Is there a complete gap above band 4 of a square lattice with plane group p4gm?

An atom in the infinite continuum has H = −∇² + V with

V = −3 (cos 2x + cos 2y) + 3 (sin 3x sin 2y − sin 2x sin 3y).

Lengths are in units of a/2π and energies of (2πħ/a)²/2m, for a square of side a. Reciprocal vectors G = (h, j) have integer entries, and |G|² = h² + j². Bound Δ = min E₅(k) − max E₄(k), over the whole Brillouin zone of the primitive cell.

Bounds are rounded outwards (lower ones down, upper ones up), and squared distances are rounded up. Percentages and bounds on Δ come from the printed numbers, unless marked “before rounding” or “by slope”.

Term by term V ≥ −(3×2 + 3×2) = −12, and subdividing the cell proves V ≥ v = −8.33. Treated as separate oscillators (uncertified), the wells give no gap above band 4, to the digits shown.

well at (in units of π) | per primitive cell | V | curvatures κ | quanta √(2κ) | lowest level
(0.15, 0.85) | 4 | −8.32 | 34.1, 41.7 | 8.26, 9.13 | 0.38
(0, 0) | 2 | −6.00 | 12.0, 12.0 | 4.90, 4.90 | −1.10

Symmetry and time reversal leave 1/8 of the zone, a triangle with corners Γ = (0, 0), X = (1/2, 0) and M = (1/2, 1/2), where |k|² ≤ 1/2. Plane waves up to a cutoff give upper bounds. On the rest H(k) ≥ d(G) = (|G| − |k|max)² − 8.33. If every d exceeds 0.3, subtracting Σ V|G⟩⟨G|V/(d − 0.3) over them (Schur) gives a lower matrix, whose levels below 0.3 are lower bounds at every k. Where a coarse search puts the edges, the two matrices give:

G² up to | waves | least d | E₄ at Γ | E₅ at Γ
2 | 9 | (√4 − 0.707)² − 8.33 ≈ −6.7 | ≤ 0.01, no lower bound | ≤ 2.01, no lower bound
5 | 21 | (√8 − 0.707)² − 8.33 ≈ −3.8 | ≤ −1.13, no lower bound | ≤ 1.30, no lower bound
13 | 45 | (√16 − 0.707)² − 8.33 ≈ 2.5 | [−1.90, −1.56] | [−1.15, 0.33]
29 | 97 | (√32 − 0.707)² − 8.33 ≈ 16.2 | [−1.6545, −1.6498] | [0.054, 0.103]
53 | 177 | (√58 − 0.707)² − 8.33 ≈ 39.4 | [−1.65242, −1.65234] | [0.07575, 0.07636]
90 | 293 | (√97 − 0.707)² − 8.33 ≈ 75.2 | [−1.65240, −1.65239] | [0.07593, 0.07594]

With 293 waves, the symmetry points and corners show that Δ ≤ 0.08 + 1.66 = 1.74:

k | levels for V = 0 | lower bands, roughly | E₄ | E₅
Γ | 0, 1 (×4) | −2.3, −2.2, −1.7 | [−1.66, −1.65] | [0.07, 0.08]
X | 1/4 (×2), 5/4 (×4) | −2.3, −2.3, −1.7 | [−1.71, −1.70] | [0.12, 0.13]
M | 1/2 (×4), 5/2 (×8) | −2.2, −2.2, −1.7 | [−1.74, −1.73] | [0.19, 0.20]

In between, use that H(k) − |k|² is affine in k. Cut the domain into six cells and freeze the four lowest states of each centre. Their top Ritz value is at least E₄ and convex in k, so the corners prove E₄ ≤ −1.64:

corners | top Ritz value there
Γ, (1/8, 0), (1/8, 1/8) | −1.64, −1.65, −1.65
(1/8, 0), (1/4, 0), (1/8, 1/8) | −1.65, −1.66, −1.65
(1/8, 1/8), (1/4, 0), (1/4, 1/4) | −1.65, −1.65, −1.67
(1/4, 0), X, (1/4, 1/4) | −1.65, −1.67, −1.65
(1/4, 1/4), X, (1/2, 1/4) | −1.65, −1.66, −1.70
(1/4, 1/4), (1/2, 1/4), M | −1.65, −1.70, −1.70

For E₅, cut the domain afresh, and in each cell add to the lower matrix a large multiple of the projector on the centre's four lowest states. That has rank four, so the least eigenvalue μ is still at most E₅. For any point c, μ − |k − c|² is concave in k, so its least value at the corners bounds the whole cell. With rounded entries this gives E₅ ≥ 0.05:

corners | μ there | c | squared distance to c | least difference
Γ, (1/8, 0), (1/8, 1/8) | 0.06, 0.07, 0.08 | (0.02, 0.02) | 0.01, 0.02, 0.03 | 0.05
(1/8, 0), (1/4, 0), (1/8, 1/8) | 0.07, 0.09, 0.08 | (0.12, 0.02) | 0.01, 0.02, 0.02 | 0.06
(1/8, 1/8), (1/4, 0), (1/4, 1/4) | 0.08, 0.08, 0.11 | (0.19, 0.06) | 0.01, 0.01, 0.04 | 0.07
(1/4, 0), X, (1/4, 1/4) | 0.08, 0.10, 0.09 | (0.34, 0.11) | 0.03, 0.04, 0.03 | 0.05
(1/4, 1/4), X, (1/2, 1/4) | 0.10, 0.09, 0.14 | (0.38, 0.12) | 0.04, 0.03, 0.04 | 0.06
(1/4, 1/4), (1/2, 1/4), M | 0.10, 0.14, 0.16 | (0.32, 0.32) | 0.01, 0.04, 0.07 | 0.09

Conversely, E₄ ≥ −1.652394 at Γ and E₅ ≤ 0.075940 there too, so Δ ≤ 1.728334. The slack is the distance to that, as a share of its size. Now bisect the worst cell repeatedly, each half keeping its parent's bound if that is better. Here the corner values and distances aren't rounded. For comparison, the last column uses only that √(E + 8.33) has slope at most 1 in k, with at least as many cells.

cells | max E₄ ≤ | min E₅ ≥ | Δ ≥ | slack | time | Δ ≥, by slope
1 + 1 | −1.47 | −0.13 | 1.34 | 22% | 0.1 s | −2.27
6 + 6 | −1.640 | 0.064 | 1.704 | 1.4% | 0.7 s | −0.20
24 + 24 | −1.652389 | 0.075933 | 1.728322 | 0.00069% | 2.4 s | 0.81

So 1.728322 ≤ Δ ≤ 1.728334, and the gap is complete. Before rounding, the cutoff's uncertainty in the two levels behind the upper bound makes up 70% of this interval. Discarding the cells whose bounds rule them out puts the maximum within 0.016 of Γ and the minimum within 0.012 of Γ, up to symmetry.

The same proof at other depths gives:

V scaled by | max E₄ | min E₅ | Δ
0.25 | [1.18, 1.19] | [1.25, 1.26] | [0.06, 0.08]
0.5 | [0.27, 0.28] | [1.24, 1.25] | [0.96, 0.98]
0.75 | [−0.69, −0.68] | [0.83, 0.84] | [1.51, 1.53]
1 | [−1.652394, −1.652389] | [0.075933, 0.075940] | [1.728322, 1.728334]